Barta's bound for the Heisenberg model on a 17-site fragment of the honeycomb lattice

For 17 spins 1/2, H = Σ Sᵢ·Sⱼ over 19 bonds: 1–2, 2–3, 2–4, 3–5, 4–6, 5–7, 6–7, 6–9, 7–10, 8–9, 9–11, 10–12, 11–12, 11–13, 12–14, 13–15, 14–16, 15–16, 15–17. Bound the lowest energy E with total Sᶻ = 1/2, and the step from E to the lowest energy with Sᶻ = 3/2.

Bounds are rounded outwards (lower ones down, upper ones up) unless marked “about”. Errors and the step's range come from the printed bounds.

Rotating the sublattice {2,5,6,8,10,11,14,15} by π about z (Marshall) makes every exchange element −1/2, so E ≥ min Hψ/ψ for any ψ > 0 on the 24,310 configurations with 8 spins down. By Lieb–Mattis the ground state has spin (9 − 8)/2 = 1/2, so E is its energy. If a counts antiparallel bonds, ψ = 1 has Hψ/ψ = 4.75 − a. As a is at most 19 and averages 19×2×8×9/(17×16) = 171/17, −14.25 ≤ E ≤ −5.308.

Take ψ = tᵃ with t = 1.34. Exchanging an antiparallel bond's spins adds −½t^(the change in a) to the diagonal energy. The worst configuration at each a:
a | configurations | down spins of the worst | Hψ/ψ
19 | 1 | {2,5,6,8,10,11,14,15} | −4.75 − ½(5t⁻² + 10t⁻³ + 4t⁻⁴) ≥ −8.841
18 | 2 | {1,3,4,7,9,12,13,16} | −4.25 − ½(2t⁻¹ + 4t⁻² + 8t⁻³ + 4t⁻⁴) ≥ −8.393
17 | 23 | {2,5,6,9,10,11,14,15} | −3.75 − ½(t² + 2t⁻¹ + 6t⁻² + 8t⁻³) ≥ −8.728
16 | 76 | {2,4,5,8,10,11,14,15} | −3.25 − ½(t³ + 2 + 3t⁻¹ + 4t⁻² + 5t⁻³ + t⁻⁴) ≥ −8.881
15 | 267 | {2,4,5,9,10,13,14,15} | −2.75 − ½(2t + 2 + 6t⁻¹ + 5t⁻²) ≥ −8.722
14 | 820 | {2,3,6,9,10,13,14,15} | −2.25 − ½(t² + t + 5 + 6t⁻¹ + t⁻²) ≥ −8.836
13 | 1829 | {2,4,5,8,10,13,14,15} | −1.75 − ½(2t³ + t² + 2 + 6t⁻¹ + 2t⁻²) ≥ −8.850
12 | 3076 | {1,3,6,7,9,11,15,16} | −1.25 − ½(t³ + 3t² + t + 2 + 4t⁻¹ + t⁻²) ≥ −8.588
11 | 4124 | {1,5,6,7,8,13,14,15} | −0.75 − ½(2t³ + 2t² + 2t + 3 + t⁻¹ + t⁻²) ≥ −8.444
10 | 4427 | {1,5,6,7,9,11,15,16} | −0.25 − ½(2t³ + 5t² + 1 + 2t⁻¹) ≥ −8.392
9 | 3960 | {1,5,6,7,9,11,13,16} | 0.25 − ½(t⁴ + 2t³ + 3t² + t + 1 + t⁻¹) ≥ −8.005
8 | 2905 | {1,5,7,8,10,13,15,16} | 0.75 − ½(t⁴ + 2t³ + 5t²) ≥ −7.758
7 | 1747 | {2,3,4,5,11,12,13,14} | 1.25 − ½(t⁴ + 4t³ + 2t²) ≥ −6.970
6 | 762 | {3,5…9,14,16} | 1.75 − ½(t⁴ + 5t³) ≥ −5.878
5 | 229 | {1,2,3,5,8,9,11,13} | 2.25 − ½(2t⁴ + 3t³) ≥ −4.584
4 | 50 | {1,2,4,6,8,9,11,13} | 2.75 − ½(2t⁴ + 2t³) ≥ −2.881
3 | 10 | {2…9} | 3.25 − ½(t⁴ + t³ + t²) ≥ −0.463
2 | 2 | {1…7,10} | 3.75 − ½(t⁴ + t³) ≥ 0.934
So E ≥ −8.881. Raising t worsens the row a = 13, and lowering it a = 16. Numerically, those values of a hold 15% and 15% of the true state's weight.

For comparison, H is the sum of the stars of 1, 2 and 3 bonds around {2,5,6,8,10,11,14,15}, with the minima −(1 + 2)/4, −(2 + 2)/4 and −(3 + 2)/4, so E ≥ −0.75 − 3×1 − 4×1.25 = −8.75.

The eigenvector certifies −7.74430 ≤ E ≤ −7.74429. Barta's and Rayleigh's bounds, each optimized, with parameters counted after symmetry and errors relative to that upper end:
  tᵃ (1 parameter): −8.869 (15%) and −7.349 (5.1%)
  a factor per bond and site (19 parameters, 0.4 s): −8.380 (8.2%) and −7.500 (3.2%)
  + pairs at distance 2 (34 parameters, 0.9 s): −8.279 (6.9%) and −7.588 (2.0%)
  + all pairs (72 parameters, 6 s): −8.060 (4.1%) and −7.682 (0.80%)
Rayleigh's best t is about 1.572, and at its unrounded value Barta's bound is about −12.4.

With 7 spins down, such functions give [−7.698, −7.339]. So by them alone the step lies between −7.698 + 7.682 = −0.016 and −7.339 + 8.06 = 0.721, which doesn't even show its sign. That sector's eigenvector certifies [−7.36558, −7.36557], and the two eigenvectors narrow the difference to [0.37871, 0.37873].